Electron capture from hydrogen (n = 2) into Na¹⁰⁺ (n = 15)

An electron in ℝ³ has H = −½Δ − 11/r_A − 1/r_B in atomic units, with A and B fixed R apart. In ξ = (r_A+r_B)/R and η = (r_B−r_A)/R, the level 16uσ of NaH¹¹⁺ has axial angular momentum m = 0, no node in ξ and 15 nodes in η, and 17vσ has one more in η (the names are those of the united atom). How close do their energies E come for 60 ≤ R ≤ 80?

Bounds are rounded outwards (lower ones down, upper ones up). Percentages and the tables' bounds on the gap come from the printed numbers.

A's n = 15 parabolic state with n₁ = 0, n₂ = 14 has E ≈ −0.2689 − 1/R − 315/(11R²) − 885.1/R³, and B's n = 2 state with n₂ = 1 has E ≈ −1/8 − 11/R − 33/R² − 66/R³. To order 1/R these uncertified curves meet at 10/(259/1800) = 69.5, and with all their terms at 68.7. Their combinations have 14 + 1 = 15 or 16 nodes in η.

With E = −2p²/R², 2r_Ar_B(H−E) is the sum of X = −∂(ξ²−1)∂ + p²(ξ²−1) − 12Rξ on ξ > 1 and Y = −∂(1−η²)∂ + p²(1−η²) − 10Rη on |η| < 1. Both levels use X's lowest eigenvalue α, with Y's 16th or 17th β. Those never coincide, so 16uσ and 17vσ can't cross. As α + β grows with p and vanishes at a level, the level is above a trial energy exactly when α + β > 0 there. On Laguerre and Legendre series, X and Y are diagonal plus a sum of squares. Dropping the squares beyond a cut gives exact floors under α and β, and zeroing the coefficients beyond it gives ceilings.
At R = 67.59 and p = 25.995, 16uσ has α ≤ −776.53 and β ≤ 776.44, so α + β ≤ −0.09, and 17vσ has α ≥ −776.54 and β ≥ 776.58, so α + β ≥ 0.04. In Y, 675.7(1−η²) − 675.9η crests at η = −0.50 with the value 844.7, 68.3 above 16uσ's β ≈ 776.4, so the electron has to tunnel from B to A.

At 67.59, cuts at N Laguerre and L Legendre terms give:
N | L | 16uσ | 17vσ | apart by at least | time
3 | 32 | [−0.663, −0.295] | [−0.583, −0.267] | overlap | 20 ms
3 | 35 | [−0.440, −0.295] | [−0.379, −0.282] | overlap | 20 ms
3 | 38 | [−0.304, −0.295] | [−0.304, −0.292] | overlap | 20 ms
4 | 41 | [−0.2971, −0.2958] | [−0.2959, −0.2954] | overlap | 30 ms
4 | 45 | [−0.295947, −0.295930] | [−0.295803, −0.295786] | 0.000127 | 30 ms
5 | 49 | [−0.295933, −0.295932] | [−0.295789, −0.295788] | 0.000143 | 30 ms

From 60 to 80 the two trade places. The last column has each one's probability (uncertified) of being on B's side of the crest in Y's potential.
R | 16uσ | 17vσ | gap ≤ | on B
60 | [−0.320, −0.319] | [−0.304, −0.303] | 0.017 | 0.99, 0.01
67.4 | [−0.29639, −0.29638] | [−0.29600, −0.29599] | 0.00040 | 0.96, 0.04
67.53 | [−0.29606, −0.29605] | [−0.29587, −0.29586] | 0.00020 | 0.81, 0.19
67.59 | [−0.2959321, −0.2959320] | [−0.2957881, −0.2957880] | 0.000145 | 0.51, 0.49
67.65 | [−0.29585, −0.29584] | [−0.29567, −0.29566] | 0.00019 | 0.19, 0.81
67.8 | [−0.29571, −0.29570] | [−0.29530, −0.29529] | 0.00042 | 0.03, 0.97
80 | [−0.289, −0.288] | [−0.269, −0.268] | 0.021 | <0.01, >0.99

A table says nothing between its rows, but the product RE falls as R grows, by the virial theorem. So on a stretch [x, y] the gap is at least (y × 17vσ's floor at y − x × 16uσ's ceiling at x)/y. For instance,
on [74.9, 80], (74.9×0.291 − 80×0.269)/80 ≥ 0.00344;
on [71.9, 74.9], (71.9×0.292 − 74.9×0.279)/74.9 ≥ 0.00130;
on [70.2, 71.9], (70.2×0.2939 − 71.9×0.2851)/71.9 ≥ 0.00185;
on [67.595, 67.608], (67.595×0.295923 − 67.608×0.295756)/67.608 ≥ 0.000110;
on [67.582, 67.595], (67.582×0.295946 − 67.595×0.29578)/67.595 ≥ 0.000109;
on [67.568, 67.582], (67.568×0.295973 − 67.582×0.295802)/67.582 ≥ 0.000109;
on [62.8, 65], (62.8×0.3097 − 65×0.2981)/65 ≥ 0.00111;
on [60, 62.8], (60×0.319 − 62.8×0.3003)/62.8 ≥ 0.00447.
28 stretches prove a gap of at least 0.000100, 40 stretches (1.4 s) prove 0.000130, and 85 stretches (3.1 s) prove 0.000142. So the least gap is in [0.000142, 0.000145], which fixes it to 2.1%; its top end is 0.12% of hydrogen's n = 2 binding energy.

The slopes of the two series differ by 10/R² + 8.73/R³ − 2457/R⁴ = 0.00210 at R = 67.6. With that, Landau–Zener theory (no bound) gives even odds of capture in one passage at the radial speed π(0.000145)²/(2 ln 2 × 0.00210) = 2.3×10⁻⁵.